⁵⁴Cr in the f7/2–p3/2 shell model with a Gaussian force, spin 2

⁵⁴Cr is modelled as four protons and ten neutrons outside an inert ⁴⁰Ca core, in the finite basis of the orbits 0f7/2 and 1p3/2 at ε = 0 and 2.1 MeV. They interact only through the force v exp(−r₁₂²/b²), for oscillator orbitals of length b, with v = −36, −24, 12 and 60 MeV in triplet-even, singlet-even, triplet-odd and singlet-odd states. Bound E, the lowest of the 316 levels with spin I = 2.

Bounds are rounded outwards (lower ones down, upper ones up). Gaps come from the printed numbers, and each set of other percentages is rounded to sum to 100%, counting any unlisted rest.

Diagonal elements of the interaction V, in MeV:
f7/2–f7/2, J = 0…7: −1.21, 0.99, −0.30, −0.07, −0.06, −0.58, 0.05, −2.33
f7/2–p3/2, J = 2…5: 0.71, −0.61, −0.05, −2.30 (T = 0) and −0.73, 0.11, −0.15, 0.43 (T = 1)
p3/2–p3/2, J = 0…3: −1.33, −0.19, −0.18, −2.10
Between J = 0 pairs in f7/2, p3/2, V ≈ [−1.21, −0.49; −0.49, −1.33].

Average over all determinants of protons (f7/2)⁴, neutrons (f7/2)⁸ (p3/2)². Pair counts times means of the unrounded V, isospin 0 then 1, are 18·(−1.0793) + 48·(−0.0931) for f7/2–f7/2, 4·(−0.8290) + 20·0.0141 for f7/2–p3/2 and 1·(−0.3717) for p3/2–p3/2. With Σε = 4.2, this centroid, taken without regard to spin, is −23.10.

H is the sum over 91 pairs of V + (ε₁ + ε₂)/13, whose lowest eigenvalues, with their (J, T), are at least −2.431 (5, 0), −2.329 (7, 0), −2.034 (3, 0) and −1.609 (0, 1). So E ≥ 91·(−2.431) ≥ −221.23. By Yang's bound one pair state holds at most 14·12/(2·24) = 7/2 pairs, so filling the multiplets gives E ≥ (77/2)·(−2.431) + (105/2)·(−2.329) ≥ −215.87.

Minimizing ⟨H⟩ over two-body density matrices that obey necessary conditions gives a lower bound. Coupled to good angular momentum, the matrix has 30 entries, with ⟨I²⟩ = 6 (which fixes the spin only on average) and ⟨T²⟩ ≥ 12. D, Q and G require ⟨O†O⟩ ≥ 0 for O = aa, a†a† and a†a, and T1 and T2 require ⟨O†O + OO†⟩ ≥ 0 for a†a†a† and a†a†a, in blocks labelled by the rank and isospin of O. Where a row's optimum clearly violates a block not yet imposed, one is named. The last row gives up isospin averaging, to fix exactly Z = 4 valence protons.
conditions | blocks, largest size | E ≥ | gap | violated eigenvalue | time
D | 12, 3 | −139.79 | 4494% | G(1, 0): −13 | 20 ms
DQ | 24, 3 | −74.27 | 1915% | G(1, 0): −4.0 | 50 ms
DG | 28, 4 | −36.17 | 415% | Q(3, 0): −0.17 | 60 ms
DQG | 40, 4 | −34.34 | 343% | T2(5/2, 1/2): −0.25 | 70 ms
+T1 | 58, 12 | −32.37 | 265% | T2(1/2, 1/2): −0.21 | 0.1 s
+T2 | 79, 34 | −28.97 | 131% | – | 0.4 s
+sharp Z | 86, 68 | −26.47 | 33% | – | 3 s
From above, diagonalization (2,675 states, 0.5 s) gives −25.64. So −26.47 ≤ E ≤ −25.64 MeV, with the lower bound from the +sharp Z row, whose own certificate isn't printed. Gaps to that upper bound are shares of 2.54 MeV, the trial state's gain below the centroid.

In the trial state, the DQG certificate's squares make up its gap of 8.70 MeV (G 72%, Q 27%, D 1%). Of its 16 G blocks, these matter most. Listed, from unrounded values, are the lowest eigenvalue at the DQ optimum, the MeV lost if the block is dropped, its squares' value in the trial state, and the main transitions in its leading square.
block | eigenvalue | loss | value | transitions
(1, 1) | −1.00 | 3.4 | 2.54 | 54% f7/2→f7/2, 46% p3/2→p3/2
(5, 0) | −1.81 | 1.3 | 0.57 | 67% p3/2→f7/2, 17% f7/2→p3/2, 16% f7/2→f7/2
(3, 0) | −4.00 | 0.76 | 0.30 | 62% p3/2→p3/2, 24% p3/2→f7/2, 14% f7/2→f7/2
(3, 1) | −1.00 | 0.34 | 1.91 | 35% f7/2→f7/2, 31% p3/2→p3/2, 26% p3/2→f7/2
(2, 1) | −0.32 | 0.21 | 0.61 | 43% p3/2→f7/2, 26% p3/2→p3/2, 24% f7/2→f7/2
(7, 0) | −0.75 | 0.14 | 0.22 | 100% f7/2→f7/2
(2, 0) | −1.81 | 0.019 | 0.10 | 43% f7/2→f7/2, 38% p3/2→p3/2, 17% p3/2→f7/2

The orbits' occupations (uncertified), and the number of pairs in the fullest J = 0 isotriplet:
optimum | f7/2 | p3/2 | pairs
DQ | 10.00 | 4.00 | 27.25
DQG | 10.55 | 3.45 | 3.25
+T1 | 10.25 | 3.75 | 2.73
+T2 | 11.80 | 2.20 | 2.59
diagonalization | 11.70 | 2.30 | 2.21

With ⟨H⟩ ≤ −25.63 (just above the upper bound) added, the last rung proves that the lowest state has, on average, 10.50 to 12.00 nucleons in f7/2 and 2.00 to 3.50 in p3/2.